Electrons at fillings 1/5, 2/5 and 2/3 of the n = 2 Landau level, in a square quantum well

Spin-polarized electrons on the infinite plane are confined to the n = 2 Landau level, with ν particles per flux quantum. Lengths are in magnetic lengths ℓ, and energies in e²/ℓ. The heights z and z′ are averaged over the lowest subband of a well of width 1, with density ∝ sin²(πz). The pair potential is v(r) = ⟨1/√(r² + (z − z′)²)⟩, with transform v̂(k) = (2π/k)⟨exp(−k|z − z′|)⟩. The level's form factor is F = 1 − x + (1/8)x², with x = k². We bound ε, the least interaction energy per particle less the uniform mean field, in this projected model.

Bounds are rounded outwards: lower ones and their terms down, and upper ones (the trial states' energies) up. Gaps and percentages come from the printed numbers.

The guiding centres Rⱼ have a structure factor s = ⟨|Σⱼ exp(ik·Rⱼ)|²⟩/N ≥ 0, averaged over angles and without the mean density's peak. Write x = k² and [f] = ∫s f exp(−x/2) dx. A particle has on average aₘ = 2ν − 2(−1)ᵐ + [Lₘ] ≥ 0 partners of relative angular momentum m, with Laguerre's Lₘ(x). The statistics make aₘ = 0 for even m. Pairs of holes can't be negative in number either, so aₘ ≥ 8 − 4/ν for odd m. With U = (1 − x + (1/8)x²)² v̂/(4π), ε = ε₀ + [U]/2, where ε₀ = −½∫U exp(−x/2) dx = −0.32967, rounded down. Since s ≥ 0, any W ≤ U has [W] ≤ [U]. A certificate is a W whose moment the constraints bound from below. Interval arithmetic proves each inequality for all x > 0.

Those are the pair constraints. For three-fermion operators O, ⟨O†O + OO†⟩ ≥ 0 gives matrix conditions on the same unknowns. T2 is for a pair with odd m and a hole with angular momentum j about it, up to some m + j. Its diagonal is aₘ/4 + [ψ] ≥ 1, where ψ = 2(i!/(i + l)!) xˡ Lᵢ⁽ˡ⁾(x)² exp(−x/2), i = min(m, j) and l = |m − j|. T1 is for three particles, up to some total angular momentum, and starts with 3a₁ + a₃ ≥ 16 − 16/(3ν).

ν = 1/5. Use T2 for m = 3 and j = 2, with ψ = (2/3)x(3 − 3x + (1/2)x²)² exp(−x/2). The optimum with pair constraints alone violates it, with a₃/4 + [ψ] = 0.983.
W = 0.0569L₀ + 0.0229L₂ + 0.0218L₃ + 0.042L₄ + 0.0095L₅ + 0.0216ψ = 0.1531 − 0.3267x + 0.4353x²/2 − 0.2848x³/6 + 0.0895x⁴/24 − 0.0095x⁵/120 + 0.0216ψ ≤ U

x | 0.5 | 1.2 | 2 | 4.1 | 6.8 | 10 | 15
U | 0.1734 | 0.0001 | 0.0674 | 0.1691 | 0.00005 | 1.113 | 13.37
W | 0.0533 | 0.0001 | 0.0583 | 0.1690 | −1×10⁻⁶ | 1.073 | 13.29

So [W] = 0.2026 − 0.3062ν + 0.0164a₃ + 0.0095a₅ + 0.0216(a₃/4 + [ψ] − 1), and ε ≥ −0.32967 + 0.07068 = −0.25899.

ν = 2/5. Use T2 for m = 1 and j = 1, with ψ = 2(1 − x)² exp(−x/2). The optimum with pair constraints alone violates it, with a₁/4 + [ψ] = 0.771.
W = 0.0292L₀ + 0.012375L₁ + 0.0163L₂ + 0.03L₄ + 0.006L₅ + 0.0495ψ = 0.093875 − 0.194975x + 0.2563x²/2 − 0.18x³/6 + 0.06x⁴/24 − 0.006x⁵/120 + 0.0495ψ ≤ U

x | 0.5 | 1.3 | 2 | 4 | 5.8 | 10 | 14.7
U | 0.1734 | 0.0028 | 0.0674 | 0.1724 | 0.0474 | 1.113 | 12.06
W | 0.0441 | 0.0027 | 0.0513 | 0.1538 | 0.0471 | 1.013 | 12.05

So [W] = 0.16375 − 0.18775ν + 0.006a₅ + 0.0495(a₁/4 + [ψ] − 1), and ε ≥ −0.32967 + 0.04432 = −0.28535.

ν = 2/3. Use T2 for m = 1 and j = 1, with ψ = 2(1 − x)² exp(−x/2). The optimum with pair constraints alone violates it, with a₁/4 + [ψ] = 0.953.
W = 0.0293L₀ + 0.0126L₁ + 0.0163L₂ + 0.0301L₄ + 0.0063L₅ + 0.0504ψ = 0.0946 − 0.1971x + 0.2599x²/2 − 0.1834x³/6 + 0.0616x⁴/24 − 0.0063x⁵/120 + 0.0504ψ ≤ U

x | 0.5 | 1.3 | 2 | 4 | 5.7 | 10 | 14.2
U | 0.1734 | 0.0028 | 0.0674 | 0.1724 | 0.0553 | 1.113 | 10.07
W | 0.0445 | 0.0027 | 0.0521 | 0.1552 | 0.0548 | 1.024 | 10.04

So [W] ≥ 0.05046 + 0.0063(a₅ − 2) + 0.0504(a₁/4 + [ψ] − 1), and ε ≥ −0.32967 + 0.02523 = −0.30444.

Upper bounds come from Hartree–Fock states. Uniform occupation gives νε₀, and each density wave adds its direct energy less its exchange.

State | ν = 1/5 | ν = 2/5 | ν = 2/3
uniform occupation | −0.0659 | −0.1318 | −0.2197
stripes | −0.2126 (period 6.2) | −0.2552 (period 6.2) | −0.2866 (period 6.2)
triangular Wigner crystal | −0.2321 | −0.2380 | −0.2805 (of holes)
triangular crystal of 2-particle bubbles | −0.2233 | −0.2561 | −0.2915 (of holes)
triangular crystal of 3-particle bubbles | −0.1757 | −0.2597 | −0.2885 (of holes)
triangular crystal of 4-particle bubbles | – | −0.2484 | −0.2768 (of holes)

Optimized lower bounds follow, first from the pair constraints up to a given m, and last with one group of them left out.

Constraints | ν = 1/5 | ν = 2/5 | ν = 2/3 | Time
s ≥ 0 alone | −0.3297 | −0.3297 | −0.3297 | –
m ≤ 1 | −0.3297 | −0.3297 | −0.3297 | 0.1 s
m ≤ 3 | −0.3297 | −0.3297 | −0.3297 | 0.1 s
m ≤ 5 | −0.2635 | −0.2902 | −0.3061 | 0.06 s
m ≤ 7 | −0.2559 | −0.2899 | −0.3049 | 0.1 s
m ≤ 11 | −0.2556 | −0.2895 | −0.3046 | 0.1 s
m ≤ 15 | −0.2555 | −0.2895 | −0.3045 | 0.1 s
m ≤ 19 | −0.2554 | −0.2895 | −0.3045 | 0.2 s
pairs and T1 to 15 | −0.2554 | −0.2844 | −0.3045 | 0.3 s
pairs and T2 to 4 | −0.2554 | −0.2838 | −0.3033 | 0.2 s
pairs and T2 to 10 | −0.2547 | −0.2810 | −0.3021 | 0.7 s
pairs and T1 to 15 and T2 to 16 | −0.2538 | −0.2781 | −0.3010 | 1.8 s
m ≤ 19 without the statistics' zeros | −0.2554 | −0.2896 | −0.3048 | –
m ≤ 19 without aₘ ≥ 0 | −0.2794 | −0.2920 | −0.3045 | –
m ≤ 19 without hole pairs | – | – | −0.3087 | –

With gaps relative to the best trial state's gain over uniform occupation:
At ν = 1/5, −0.2538 ≤ ε ≤ −0.2321 (13%); T1 and T2 close 6.9% of the gap that pairs leave.
At ν = 2/5, −0.2781 ≤ ε ≤ −0.2597 (14%); T1 and T2 close 38% of the gap that pairs leave.
At ν = 2/3, −0.3010 ≤ ε ≤ −0.2915 (13%); T1 and T2 close 27% of the gap that pairs leave.

The first amplitudes at the relaxations' optima are uncertified, and 0 means under 0.0005.

m | 1 | 3 | 5 | 7
pseudopotential Vₘ | 0.356 | 0.310 | 0.256 | 0.204
ν = 1/5: aₘ with pair constraints | 0.07 | 0 | 0 | 0
with T1 and T2 | 0.17 | 0 | 0 | 0.63
in the best trial state | 0.01 | 0.17 | 0.71 | 1.39
ν = 2/5: aₘ with pair constraints | 1.73 | 0 | 0 | 4.22
with T1 and T2 | 1.48 | 0.58 | 0.57 | 2.61
in the best trial state | 1.54 | 0.87 | 1.00 | 1.50
ν = 2/3: aₘ with pair constraints | 2.63 | 2.00 | 2.00 | 2.79
with T1 and T2 | 2.60 | 2.10 | 2.09 | 3.23
in the best trial state | 2.52 | 2.19 | 2.54 | 2.81